Barta's bound for the XXZ model on a 9-site fragment of the kagome lattice

For 9 spins 1/2, H = Σ (−SᵢˣSⱼˣ − SᵢʸSⱼʸ − 0.5 SᵢᶻSⱼᶻ) over 11 bonds: 1–2, 1–3, 2–3, 3–5, 3–6, 4–5, 4–9, 5–6, 5–9, 6–7, 7–8. Bound the lowest energy E with total Sᶻ = 1/2, and the step from E to the lowest energy with Sᶻ = 3/2.

Bounds are rounded outwards (lower ones down, upper ones up) unless marked “about”, and the stars' minima are rounded down. Errors and the step's range come from the printed bounds.

Every exchange element is −1/2, though the graph has odd loops, so E ≥ min Hψ/ψ for any ψ > 0 on the 126 configurations with 4 spins down. If a counts antiparallel bonds, ψ = 1 has Hψ/ψ = −1.375 − 0.25a. As a is at most 8 and averages 11×2×4×5/(9×8) = 55/9, −3.375 ≤ E ≤ −2.902.

Take ψ = tᵃ with t = 1.07. Exchanging an antiparallel bond's spins adds −½t^(the change in a) to the diagonal energy. The worst configuration at each a:
a | configurations | down spins of the worst | Hψ/ψ
8 | 22 | {1,3,4,7} | 0.625 − ½(4 + 3t⁻¹ + t⁻²) ≥ −3.214
7 | 41 | {1,4,6,7} | 0.375 − ½(3t + 4) ≥ −3.230
6 | 19 | {3,5,6,8} | 0.125 − ½(4t² + t + t⁻¹) ≥ −3.168
5 | 23 | {1,3,5,6} | −0.125 − ½(t³ + 3t² + 1) ≥ −2.955
4 | 15 | {1,2,4,9} | −0.375 − ½(4t²) ≥ −2.665
3 | 6 | {1,2,3,8} | −0.625 − ½(t⁴ + t³ + t) ≥ −2.428
So E ≥ −3.230. Raising t worsens the row a = 7, and lowering it a = 8. Numerically, those values of a hold 42% and 32% of the true state's weight.

For comparison, a star of d bonds with Sᶻ = m has its lowest level at −Δ/4 − ½√((d+1)²/4 + (Δ² − 1)m²) if |m| ≤ (d − 1)/2, where Δ = −0.5 is the zz coupling. Its polarized states, at Δd/4, lie higher. H is half the sum of the stars of 1, 2, 3 and 4 bonds around every site, with the minima 0.125 − 2/4, 0.125 − ½√(1.5² − 0.75×0.5²), 0.125 − 4/4 and 0.125 − ½√(2.5² − 0.75×0.5²), so E ≥ ½(−0.375 − 5×0.594 − 0.875 − 2×1.107) = −3.217.

The eigenvector certifies −3.01864 ≤ E ≤ −3.01863. Barta's and Rayleigh's bounds, each optimized, with parameters counted after symmetry and errors relative to that upper end:
  tᵃ (1 parameter): −3.224 (6.8%) and −2.977 (1.4%)
  a factor per bond and site (10 parameters): −3.075 (1.9%) and −3.0152 (0.11%)
  + pairs at distance 2 (13 parameters): −3.031 (0.41%) and −3.01851 (0.0040%)
  + all pairs (13 parameters): −3.031 (0.41%) and −3.01851 (0.0040%)
Rayleigh's best t is about 1.160, and at its unrounded value Barta's bound is about −3.6.

With 3 spins down, such functions give [−2.863, −2.85132]. So by them alone the step lies between −2.863 + 3.01851 = 0.15551 and −2.85132 + 3.031 = 0.17968. That sector's eigenvector certifies [−2.85140, −2.85139], and the two eigenvectors narrow the difference to [0.16723, 0.16725].